Electrons at fillings 1/4, 3/8 and 2/3 of a Landau level that is 90% n = 1 and 10% n = 0, with Rytova–Keldysh screening

Spin-polarized electrons on the infinite plane are confined to a Landau level that is 90% n = 1 and 10% n = 0, with ν particles per flux quantum. Lengths are in magnetic lengths ℓ, and energies in e²/ℓ. The sheet is polarizable, with screening length 8. The pair potential is v(r) = ∫₀^∞ exp(−z) dz/√(r² + 64z²), with transform v̂(k) = 2π/(k(1 + 8k)). The level's form factor is F = 1 − (9/20)x, with x = k². We bound ε, the least interaction energy per particle less the uniform mean field, in this projected model.

Bounds are rounded outwards: lower ones and their terms down, and upper ones (the trial states' energies) up. Gaps and percentages come from the printed numbers.

The guiding centres Rⱼ have a structure factor s = ⟨|Σⱼ exp(ik·Rⱼ)|²⟩/N ≥ 0, averaged over angles and without the mean density's peak. Write x = k² and [f] = ∫s f exp(−x/2) dx. A particle has on average aₘ = 2ν − 2(−1)ᵐ + [Lₘ] ≥ 0 partners of relative angular momentum m, with Laguerre's Lₘ(x). The statistics make aₘ = 0 for even m. Pairs of holes can't be negative in number either, so aₘ ≥ 8 − 4/ν for odd m. With U = (1 − (9/20)x)² v̂/(4π), ε = ε₀ + [U]/2, where ε₀ = −½∫U exp(−x/2) dx = −0.1161147, rounded down. Since s ≥ 0, any W ≤ U has [W] ≤ [U]. A certificate is a W whose moment the constraints bound from below. Interval arithmetic proves each inequality for all x > 0.

Those are the pair constraints. For three-fermion operators O, ⟨O†O + OO†⟩ ≥ 0 gives matrix conditions on the same unknowns. T2 is for a pair with odd m and a hole with angular momentum j about it, up to some m + j. Its diagonal is aₘ/4 + [ψ] ≥ 1, where ψ = 2(i!/(i + l)!) xˡ Lᵢ⁽ˡ⁾(x)² exp(−x/2), i = min(m, j) and l = |m − j|. T1 is for three particles, up to some total angular momentum, and starts with 3a₁ + a₃ ≥ 16 − 16/(3ν).

ν = 1/4. Use T2 for m = 1 and j = 2, with ψ = x(2 − x)² exp(−x/2).
W = 0.0071L₀ + 0.003475L₁ + 0.0033L₂ + 0.0004L₃ + 0.0031ψ = 0.014275 − 0.011275x + 0.0045x²/2 − 0.0004x³/6 + 0.0031ψ ≤ U

x | 0.5 | 1 | 2 | 4 | 7.3 | 12.2
U | 0.06380 | 0.01681 | 0.00029 | 0.00941 | 0.04273 | 0.09971
W | 0.01191 | 0.00706 | 0.00019 | 0.00762 | 0.04246 | 0.09938

So [W] = 0.01615 − 0.02855ν + 0.0027a₁ + 0.0004a₃ + 0.0031(a₁/4 + [ψ] − 1), and ε ≥ −0.11612 + 0.00450 = −0.11162.

ν = 3/8. Use T2 for m = 1 and j = 2, with ψ = x(2 − x)² exp(−x/2). The optimum with pair constraints alone violates it, with a₁/4 + [ψ] = 0.726.
W = 0.00469L₀ + 0.0016375L₁ + 0.00284L₂ + 0.00034L₃ + 0.00247ψ = 0.0095075 − 0.0083375x + 0.00386x²/2 − 0.00034x³/6 + 0.00247ψ ≤ U

x | 0.5 | 1 | 2.3 | 4 | 6.7 | 12.6
U | 0.06380 | 0.01681 | 0.00003 | 0.00941 | 0.03613 | 0.1045
W | 0.00798 | 0.00454 | 0.00001 | 0.00876 | 0.03607 | 0.1039

So [W] ≥ 0.00704 + 0.00247(a₁/4 + [ψ] − 1) + 0.00034(3a₁ + a₃ − 16/9), and ε ≥ −0.11612 + 0.00352 = −0.11260.

ν = 2/3. Use T2 for m = 1 and j = 2, with ψ = x(2 − x)² exp(−x/2). The optimum with pair constraints alone violates it, with a₁/4 + [ψ] = 0.884.
W = 0.00411L₀ + 0.0013L₁ + 0.00271L₂ + 0.00031L₃ + 0.00244ψ = 0.00843 − 0.00765x + 0.00364x²/2 − 0.00031x³/6 + 0.00244ψ ≤ U

x | 0.5 | 1 | 2.4 | 4 | 6.2 | 10 | 13.6
U | 0.06380 | 0.01681 | 0.00015 | 0.00941 | 0.03076 | 0.07365 | 0.1165
W | 0.00719 | 0.00403 | 0.00012 | 0.00893 | 0.03067 | 0.07279 | 0.1160

So [W] = 0.00362 + 0.00042(a₁ − 2) + 0.00022(a₃ − 2) + 0.00244(a₁/4 + [ψ] − 1) + 0.00009(3a₁ + a₃ − 8), and ε ≥ −0.116115 + 0.001810 = −0.114305.

Upper bounds come from Hartree–Fock states. Uniform occupation gives νε₀, and each density wave adds its direct energy less its exchange.

State | ν = 1/4 | ν = 3/8 | ν = 2/3
uniform occupation | −0.0290 | −0.0435 | −0.07740
stripes | −0.0969 (period 5.5) | −0.1021 (period 5.2) | −0.10843 (period 5.2)
triangular Wigner crystal | −0.1051 | −0.1060 | −0.11100 (of holes)
triangular crystal of 2-particle bubbles | −0.0991 | −0.1054 | −0.11013 (of holes)
triangular crystal of 3-particle bubbles | −0.0881 | −0.1013 | −0.10719 (of holes)

Optimized lower bounds follow, first from the pair constraints up to a given m, and last with one group of them left out.

Constraints | ν = 1/4 | ν = 3/8 | ν = 2/3 | Time
s ≥ 0 alone | −0.1162 | −0.1162 | −0.11612 | –
m ≤ 1 | −0.1162 | −0.1162 | −0.11612 | 0.04 s
m ≤ 3 | −0.1118 | −0.1132 | −0.11447 | 0.05 s
m ≤ 5 | −0.1112 | −0.1132 | −0.11447 | 0.07 s
m ≤ 7 | −0.1112 | −0.1132 | −0.11447 | 0.06 s
m ≤ 11 | −0.1111 | −0.1131 | −0.11443 | 0.1 s
m ≤ 15 | −0.1110 | −0.1130 | −0.11441 | 0.1 s
m ≤ 19 | −0.1110 | −0.1130 | −0.11440 | 0.1 s
pairs and T1 to 15 | −0.1110 | −0.1127 | −0.11440 | 0.2 s
pairs and T2 to 4 | −0.1110 | −0.1126 | −0.11423 | 0.1 s
pairs and T2 to 10 | −0.1107 | −0.1118 | −0.11377 | 0.4 s
pairs and T1 to 15 and T2 to 16 | −0.1100 | −0.1113 | −0.11350 | 1.5 s
m ≤ 19 without the statistics' zeros | −0.1111 | −0.1131 | −0.11444 | –
m ≤ 19 without aₘ ≥ 0 | −0.1125 | −0.1131 | −0.11440 | –
m ≤ 19 without hole pairs | – | – | −0.11448 | –

With gaps relative to the best trial state's gain over uniform occupation:
At ν = 1/4, −0.1100 ≤ ε ≤ −0.1051 (6.4%); T1 and T2 close 17% of the gap that pairs leave.
At ν = 3/8, −0.1113 ≤ ε ≤ −0.1060 (8.5%); T1 and T2 close 24% of the gap that pairs leave.
At ν = 2/3, −0.11350 ≤ ε ≤ −0.11100 (7.4%); T1 and T2 close 26% of the gap that pairs leave.

The first amplitudes at the relaxations' optima are uncertified, and 0 means under 0.0005.

m | 1 | 3 | 5 | 7
pseudopotential Vₘ | 0.186 | 0.156 | 0.136 | 0.123
ν = 1/4: aₘ with pair constraints | 0 | 0 | 0.60 | 5.27
with T1 and T2 | 0 | 0.01 | 2.35 | 0.82
in the best trial state | 0.06 | 0.54 | 1.42 | 1.78
ν = 3/8: aₘ with pair constraints | 0.45 | 0 | 5.13 | 1.54
with T1 and T2 | 0.35 | 1.44 | 2.34 | 1.22
in the best trial state | 0.46 | 1.80 | 2.13 | 1.34
ν = 2/3: aₘ with pair constraints | 2.06 | 2.00 | 4.54 | 2.62
with T1 and T2 | 2.05 | 2.65 | 3.11 | 2.54
in the best trial state | 2.14 | 2.70 | 3.04 | 2.76